Is there a bond in the 3dσ state of an electron and the charges 1.2 and 1?

An electron in ℝ³ has H = −½Δ − 1.2/r_A − 1/r_B in atomic units, with A and B fixed R apart. In ξ = (r_A+r_B)/R and η = (r_B−r_A)/R, the level that becomes 3d in the united atom, 3dσ, has axial angular momentum m = 0, no node in ξ and 2 nodes in η. With its energy E(R), does W = E + 1.2/R have a well, or dip under its limit at infinite R?

Bounds are rounded outwards (lower ones down, upper ones up), with the well's depth rounded down and distances after "good to" up. The percentage comes from the printed numbers.

1sσ, 2pσ and 3dσ never cross, so at large R they end at −18/25 (n = 1 on A), −1/2 (n = 1 on B) and −9/50 (n = 2 on A), 3dσ with parabolic numbers n₁ = 0, n₂ = 1. There W ≈ −9/50 + 1/(5R) − 5/(2R²) − 25/(6R³) (uncertified), which repels at long range through the charges 1 and 0.2 of the fragments.

With E = −2p²/R², 2r_Ar_B(H−E) is the sum of X = −∂(ξ²−1)∂ + p²(ξ²−1) − 2.2Rξ on ξ > 1 and Y = −∂(1−η²)∂ + p²(1−η²) − 0.2Rη on |η| < 1. X's lowest eigenvalue α and Y's third β grow with p and cancel at the level, so 3dσ lies above a trial energy exactly when α + β > 0 there. On Laguerre and Legendre series, X and Y are diagonal plus a sum of squares. Dropping the squares beyond a cut gives exact floors under α and β, and zeroing the coefficients beyond it gives ceilings.
An uncertified scan of the curve suggests three distances, and their energies the trial value W = −0.2, where p² = 0.6R + 0.1R²:
R = 6, p² ≈ 7.2000: α ≥ −9.6 and β ≥ 10.0, so α + β ≥ 0.4.
R = 8, p² ≈ 11.200: α ≤ −12.75 and β ≤ 12.69, so α + β ≤ −0.06.
R = 10, p² ≈ 16.000: α ≥ −15.96 and β ≥ 16.00, so α + β ≥ 0.04.
So W is under −0.2 at 8 but above it at 6 and 10, and has a minimum between. Shorter cuts at N Laguerre and L Legendre terms show how many that takes:
N | L | W(6) ≥ | W(8) ≤ | W(10) ≥ | well? | time
2 | 4 | −0.2610 | −0.1885 | −0.2353 | undecided | 7 ms
2 | 6 | −0.1792 | −0.2015 | −0.2092 | undecided | 7 ms
2 | 8 | −0.1777 | −0.2017 | −0.1994 | yes | 8 ms
3 | 10 | −0.1774 | −0.2017 | −0.1991 | yes | 8 ms

Closer triples narrow it. W(8.4) is at least 0.00016 under W(8.2) and 1.1×10⁻⁵ under W(8.6). W(8.48) is at least 1.1×10⁻⁶ under W(8.46) and 4.5×10⁻⁷ under W(8.5). W(8.484) is at least 1.1×10⁻⁸ under W(8.482) and 4.3×10⁻⁹ under W(8.486). So a minimum lies within 0.002 of 8.484, where W ≤ −0.2023.

Here are more enclosures along 3dσ. The kinetic energy T, and W's slope, which the virial theorem gives as −(W+T)/R from unrounded values, are uncertified.
R | E | W + 9/50 | T | slope
5.1 | [−0.3773, −0.3772] | [0.0379, 0.0381] | 0.414 | −0.053
6.8 | [−0.3697, −0.3696] | [−0.0133, −0.0131] | 0.284 | −0.013
8.4 | [−0.3452, −0.3451] | [−0.0224, −0.0222] | 0.205 | −0.00036
11 | [−0.3044, −0.3043] | [−0.0154, −0.0152] | 0.151 | 0.0040
14 | [−0.2703, −0.2702] | [−0.0046, −0.0044] | 0.147 | 0.0027
21 | [−0.2342, −0.2341] | [0.0029, 0.0031] | 0.171 | 0.00027
29 | [−0.2178, −0.2177] | [0.0035, 0.0037] | 0.176 | 5×10⁻⁸

To cover the gaps between these points, note that the product RE falls as R grows, with slope −T. So a floor under E at R keeps W ≥ −0.22 inwards as far as (RE + 1.2)/(−0.22):
E(29) ≥ −0.218 gives RW ≥ −5.122, good to 23.3.
E(23.3) ≥ −0.229 gives RW ≥ −4.1357, good to 18.8.
E(18.8) ≥ −0.242 gives RW ≥ −3.3496, good to 15.3.
E(15.3) ≥ −0.261 gives RW ≥ −2.7933, good to 12.7.
E(12.7) ≥ −0.284 gives RW ≥ −2.4068, good to 11.
E(11) ≥ −0.305 gives RW ≥ −2.155, good to 9.8.
E(9.8) ≥ −0.323 gives RW ≥ −1.9654, good to 8.94.
E(8.94) ≥ −0.337 gives RW ≥ −1.81278, good to 8.24.
E(8.24) ≥ −0.348 gives RW ≥ −1.66752, good to 7.58.
E(7.58) ≥ −0.359 gives RW ≥ −1.52122, good to 6.92.
E(6.92) ≥ −0.369 gives RW ≥ −1.35348, good to 6.16.
E(6.16) ≥ −0.377 gives RW ≥ −1.12232, good to 5.2.
E(5.2) ≥ −0.378 gives RW ≥ −0.7656, good to 3.5.
E(3.5) ≥ −0.341 gives RW ≥ 0.0065, good to 0.
That is 14 steps. W ≥ −0.206 takes 31 steps (0.2 s). W ≥ −0.203 takes 70 steps (0.4 s).

So the least W for R ≤ 29 is in [−0.203, −0.2023], a gap of 3.1% of the depth 0.0223 that comes next. 3dσ is bound by at least 0.0223 hartree (0.60 eV) against −9/50, behind a barrier that rises at least 0.0036 above that limit, as W(29) ≥ −0.1764. Multiplying both charges by t, at R/t, multiplies E by t² and the repulsion by t³, so it stays bound for t < 1 + 0.0223×8.484/1.2, which is at least 1.15.